Ground state of 16 particles with the Coulomb repulsion 1/r on a prolate spheroid

16 identical classical particles lie on the spheroid ρ² + (z/3)² = 1 (ρ is the distance from the z axis). Each of the 120 pairs adds v = 1/r, with r the straight-line distance. Enclose the lowest energy E₀ over all configurations.

Bounds are rounded outwards (lower ones down, upper ones up). Gaps come from the printed bounds, and shares of the gap are rounded so that they add up.

The tangent in r² at r = 4.38 gives v ≥ 0.34246 − 0.0059505r² (rounded outwards). All points lie in a ball of squared radius 9, so Σ_pairs r² ≤ 2304, and E₀ ≥ 27.3. A regular 16-gon at ρ = 1 has the distances 0.39, 0.765, 1.111, 1.414, 1.663, 1.848, 1.962, 2. Unrounded, they give v = 2.56, 1.31, 0.900, 0.707, 0.601, 0.541, 0.510, 0.500, so E₀ ≤ 118.1.

The best of 600 numerical descents (point group C2), with its particles grouped by place on the meridian, and with distances and energies from the unrounded positions:
particles | ρ | z | azimuths φ (°) | nearest r | Σv within
1 | 0.048 | 2.997 | 138 | 0.908 | 0
3 | 0.62 to 0.74 | 2.02 to 2.36 | 0 122 232 | 0.91 to 1.17 | 2.53558
2 | 0.93 | 1.07 to 1.11 | 41 295 | 1.42 to 1.43 | 0.67518
1 | 0.97 | 0.733 | 203 | 1.417 | 0
1 | 0.996 | 0.26 | 117 | 1.417 | 0
1 | 0.996 | −0.26 | 345 | 1.417 | 0
1 | 0.97 | −0.733 | 259 | 1.417 | 0
2 | 0.93 | −1.11 to −1.07 | 61 167 | 1.42 to 1.43 | 0.67518
3 | 0.62 to 0.74 | −2.36 to −2.02 | 102 230 340 | 0.91 to 1.17 | 2.53558
1 | 0.048 | −2.997 | 324 | 0.908 | 0
Pairs between rows add 49.82604. The total, verified and rounded up, gives E₀ ≤ 56.24756.

Let K(x, x′) = Σ_m K_m(s, s′) cos m(φ − φ′), s being the place on the meridian. If each K_m is a positive semidefinite form in a few functions of s, then Σ_ij K, with i = j included, is a sum of squares. Subtracting it and sharing the one-body terms among the pairs gives E₀ ≥ 120 min [v − 2K(x, x′) + W(x) + W(x′)] with W = −K(x, x)/15. With functions adapted to the trial configuration above, a semidefinite program picks K at sampled positions, and the minimum is then bounded rigorously on small cells that cover all positions. Its dual, the relaxed optimum, is a pair distribution that no configuration need have. The table gives its (uncertified) particle count and mean z in zones cut midway between the rows above, omitting zones with under 0.01 and merging neighbours whose means nearly coincide. Gaps are relative to 16a|v′(a)| = 12.4, with a = 1.29 the median nearest distance.
functions for m = 0, 1, … | relaxed optimum | lower bound | gap | seconds
6 2 | 2.66 at 2.98, 1.97 at 1.99, 0.76 at 1.05, 1.91 at 0.75, 1.4 at −0.01, 1.87 at −0.75, 0.82 at −1.02, 1.94 at −1.98, 2.67 at −2.97 | 51.48 | 38% | 4.5
7 4 2 | 1.73 at 2.95, 1.42 at 2.43, 3.48 at 1.3, 0.04 at 0.74, 1.32 at 0.22, 1.32 at −0.22, 0.06 at −0.65, 3.42 at −1.29, 1.46 at −2.41, 1.75 at −2.94 | 54.50 | 14% | 4.9
10 7 5 3 | 1.51 at 2.99, 3.11 at 2, 0.77 at 1.18, 1.38 at 0.78, 1.39 at 0.23, 1.07 at −0.3, 1.24 at −0.76, 0.89 at −1.11, 3.13 at −2, 1.51 at −2.99 | 55.827 | 3.4% | 5.3
13 11 9 7 4 1 | 1.06 at 3, 3.08 at 2.17, 1.74 at 1.11, 0.97 at 0.78, 1.17 at 0.25, 1.15 at −0.26, 0.93 at −0.78, 1.76 at −1.1, 3.08 at −2.17, 1.06 at −3 | 56.1531 | 0.76% | 9.3
13 12 12 12 11 8 6 3 | 1.04 at 3, 3.1 at 2.17, 1.8 at 1.1, 0.95 at 0.74, 1.14 at 0.26, 1.08 at −0.27, 0.95 at −0.74, 1.8 at −1.1, 3.1 at −2.17, 1.04 at −3 | 56.16580 | 0.66% | 15

Of the best kernel's gap of 0.08176 (with shares from unrounded values), 25% is the trial's Σ_ij K, led by m = 0 (12%), m = 2 (6%) and m = 1 (5%). Passing from sampled positions to whole cells loses 30%, and the rest is pairs above the minimum.

The number n of particles with |z| < 3 cos(5π/16) ≈ 1.667 is 8 in the trial and 7.85 in the best kernel's relaxed optimum. Adding up the table's zones by their means would give 7.72, but the cut runs through a zone. Once n is fixed, pairs with two, one or no particles there can have separate minima. For n = 8 a new kernel gives 28 × 0.4681746 + 64 × 0.46811958 + 28 × 0.46802822 ≥ 56.17333. One more kernel is made for n = 0 to 7 together and one for n = 9 to 16 together (43 s in all), and each n takes the best bound from any kernel, the earlier ones included:
n | E, at least
0 to 3 | 56.27130
4 | 56.24709
5 | 56.22371
6 | 56.20116
7 | 56.17945
8 | 56.17333
9 | 56.17937
10 | 56.19612
11 | 56.21131
12 | 56.22496
13 | 56.23706
14 to 16 | 56.24762
Bounds above 56.24756 rule out all but n = 4 to 13 for a ground state. In all, 56.17333 ≤ E₀ ≤ 56.24756, a gap of 0.60% against the tangent's 233%.